The first electron miniband of a CdZnSe/ZnSe superlattice with two layers in 7.5 nm

At zero in-plane momentum, an electron's envelope u(z) has H = −(d/dz) p (d/dz) + V, with p = (38.1/m) meV nm² for a relative mass m. These model layers repeat without end:

layer | material | d (nm) | V (meV) | m
1 | ZnSe | 1.5 | 250 | 0.16
2 | Cd0.3Zn0.7Se | 6 | 0 | 0.14

Enclose miniband 1 for all Bloch vectors, in meV.

All bounds are rounded outwards (lower ones down, upper ones up). Widths, gaps and percentages come from the printed bounds.

A free (Neumann) cut lets u jump, so it can only lower the levels. A hard (Dirichlet) one forces u = 0, and can only raise them. Neither leaves any dependence on the Bloch vector. Cutting all two interfaces leaves boxes with levels V + p(jπ/d)², from j = 0 if free and j = 1 if hard. Here p ≈ 238.13, 272 and pπ²/d² ≈ 1045, 74.6. Rounded outwards, the free levels start 0, 74 and the hard ones 75, 299.

Each level is certified by a count. A layer's solution with end values u and w gives ⟨H − E⟩ = a(u² + w²) − 2buw, where q = √(|E − V|/p), a = pq cot qd and b = pq/sin qd (hyperbolic if E < V). Adding these forms gives an exact Schur complement, a cyclic matrix in which neighbouring interfaces couple by −b (the last by +b if u is antiperiodic). So the levels below E number Σ ⌊qd/π⌋, over layers with E > V, plus that matrix's negative pivots (Wittrick–Williams).

By Floquet theory the bottom of miniband 1 is the first periodic level. At E = 30.2, with p and q unrounded in the later columns:

layer | E − V | q | qd | a | b
1 | −219.8 | 0.9608 | 1.441 | 255.927 | 114.711
2 | 30.2 | 0.3331 | 1.999 | −41.352 | 99.643

From the interface before layer 1, the diagonal is 214.575, 214.575 and the corner entry −214.354. These rounded entries have pivots 215, 0.44, of the same signs as the exact ones, so the count is 0 + 0 = 0 and the bottom is above 30.2.

The top of miniband 1 is the first antiperiodic level. At E = 48.6:

layer | E − V | q | qd | a | b
1 | −201.4 | 0.9197 | 1.379 | 248.62 | 117.70
2 | 48.6 | 0.4226 | 2.536 | −165.94 | 201.90

From the interface before layer 1, the diagonal is 82.68, 82.68 and the corner entry 84.20. These rounded entries have pivots 82.7, −3.1, of the same signs as the exact ones, so the count is 0 + 1 = 1 and the top is below 48.6.

Bisecting on the same count gives the levels for each choice of cut:

cut at | bottom ≥ | top ≤ | excess over the last row's width | time
every interface | 0 | 75 | 310% | –
middle of layer 1 only | 30.22 | 48.53 | none to these digits | 35 ms on average
middle of layer 2 only | 30.2 | 122.8 | 406% | –
no cut | 30.22 | 48.53 | – | 26 ms

With no cut, the bottom is also at most 30.23 and the top at least 48.52, so the width lies in [18.29, 18.31]. Miniband 2 starts in [122.73, 122.74], so the gap above lies in [74.20, 74.22].